The best order of 8 unequal inverse-square repellers in a linear harmonic trap

8 classical particles move on the x axis: 4 of kind A (charge q = 1, trap energy 0.5x² − 0.1x) and 4 of kind B (charge q = 2, trap energy x² − 0.4x). A pair at distance r adds qq′/r². Find the order in the ground state, and enclose its energy E₀.

Bounds, including the cost of other orders, are rounded outwards (lower ones down, upper ones up), and the closest rival's energy down and its slack up. Percentages come from the printed bounds.

In a fixed order each pair energy is convex in x′ − x, so it lies above its tangent at trial positions, a constant force 2qq′/r³. The particles then decouple. With G the net force on one from the others and the linear term, minimizing kx²/2 − Gx, where k = q, gives E ≥ E_trial − Σ (kx − G)²/(2k) for that whole order. Take AAABBBBA at −3.39, −2.485, −1.698, −0.801, 0.225, 1.259, 2.362, 3.485. For each later particle, a row gives the distance, the pair energy and the force on that particle.
A₁ | 0.905, 1.220964, 2.6983 | 1.692, 0.349301, 0.4129 | 2.589, 0.298377, 0.2305 | 3.615, 0.153043, 0.0847 | 4.649, 0.092536, 0.0398 | 5.752, 0.060449, 0.021 | 6.875, 0.021157, 0.0062
A₂ | 0.787, 1.614546, 4.103 | 1.684, 0.705254, 0.8376 | 2.71, 0.272327, 0.201 | 3.744, 0.142678, 0.0762 | 4.847, 0.08513, 0.0351 | 5.97, 0.028058, 0.0094
A₃ | 0.897, 2.485679, 5.5422 | 1.923, 0.540843, 0.5625 | 2.957, 0.228732, 0.1547 | 4.06, 0.121333, 0.0598 | 5.183, 0.037225, 0.0144
B₄ | 1.026, 3.79984, 7.4071 | 2.06, 0.942596, 0.9151 | 3.163, 0.399817, 0.2528 | 4.286, 0.108874, 0.0508
B₅ | 1.034, 3.741269, 7.2365 | 2.137, 0.875893, 0.8197 | 3.26, 0.188189, 0.1155
B₆ | 1.103, 3.287827, 5.9616 | 2.226, 0.403627, 0.3626
B₇ | 1.123, 1.585881, 2.8244
particle | G | kx | slack
A₁ | −3.3934 | −3.39 | 5.8×10⁻⁶
A₂ | −2.464 | −2.485 | 0.00022
A₃ | −1.7177 | −1.698 | 0.00019
B₄ | −1.6155 | −1.602 | 4.6×10⁻⁵
B₅ | 0.4836 | 0.45 | 0.00028
B₆ | 2.4981 | 2.518 | 9.9×10⁻⁵
B₇ | 4.7256 | 4.724 | 6.4×10⁻⁷
A₈ | 3.4833 | 3.485 | 1.4×10⁻⁶
The rows' pair energies sum to 2.195827 + 2.847993 + 3.413812 + 5.251127 + 4.805351 + 3.691454 + 1.585881, and the trap adds 23.395028. The minimum for AAABBBBA is therefore in [47.18563, 47.18648].

trial for AAABBBBA | lower | upper | gap/E₀
equal spacing 1 from −3.6, matched to the equilibrium | 40.5 | 48.1 | 16%
equilibrium rounded to 0.1 | 45.5 | 47.3 | 3.8%
equilibrium rounded to 0.01 | 47.155 | 47.188 | 0.070%
equilibrium rounded to 0.001 | 47.18563 | 47.18648 | 0.0018%

The closest rival, AABBBBAA, taken at −3.29, −2.37, −1.39, −0.34, 0.68, 1.73, 2.69, 3.61, has the unbalanced forces −0.028, 0.087, −0.154, −0.025, 0.123, −0.017, 0.083, −0.068, so it can't go below its energy less its slack, 47.2814 − 0.0199 = 47.2615. Certifying all 70 orders at their equilibria, in interval arithmetic, took 0.2 s. The table has the lowest 14 and the highest two.
rank | order | spacings | E, at least
1 | AAABBBBA | 0.91, 0.79, 0.90, 1.03, 1.03, 1.10, 1.12 | 47.18645
2 | AABBBBAA | 0.92, 0.98, 1.05, 1.02, 1.05, 0.96, 0.91 | 47.2805
3 | AABABBBA | 0.92, 0.96, 0.86, 0.85, 1.03, 1.10, 1.12 | 47.562
4 | AABBBABA | 0.92, 0.97, 1.05, 1.02, 0.86, 0.91, 1.11 | 47.637
5 | AABBABBA | 0.92, 0.97, 1.04, 0.84, 0.85, 1.09, 1.12 | 47.724
6 | AAABBBAB | 0.90, 0.78, 0.90, 1.02, 1.02, 0.90, 0.99 | 47.849
7 | ABABBBAA | 1.13, 0.91, 0.87, 1.02, 1.05, 0.96, 0.91 | 47.892
8 | AAAABBBB | 0.90, 0.77, 0.72, 0.85, 1.02, 1.06, 1.20 | 47.893
9 | AAABABBB | 0.90, 0.78, 0.89, 0.84, 0.84, 1.05, 1.20 | 48.080
10 | AAABBABB | 0.90, 0.78, 0.89, 1.02, 0.84, 0.87, 1.19 | 48.097
11 | ABBBBAAA | 1.14, 1.10, 1.03, 1.02, 0.88, 0.78, 0.90 | 48.130
12 | ABBABBAA | 1.13, 1.09, 0.85, 0.84, 1.04, 0.96, 0.91 | 48.20
13 | AABABBAB | 0.92, 0.96, 0.86, 0.85, 1.02, 0.90, 0.99 | 48.23
14 | ABABBABA | 1.12, 0.90, 0.87, 1.01, 0.86, 0.91, 1.11 | 48.25
69 | BBBAAAAB | 1.18, 1.03, 0.81, 0.66, 0.67, 0.71, 0.96 | 51.33
70 | BBAAAABB | 1.16, 0.84, 0.66, 0.65, 0.67, 0.85, 1.17 | 51.47
The first equilibrium's energy is at most 47.18646. So 47.18645 ≤ E₀ ≤ 47.18646, and the ground state is AAABBBBA. Any other order costs at least 0.094 more, about 0.20% of E₀.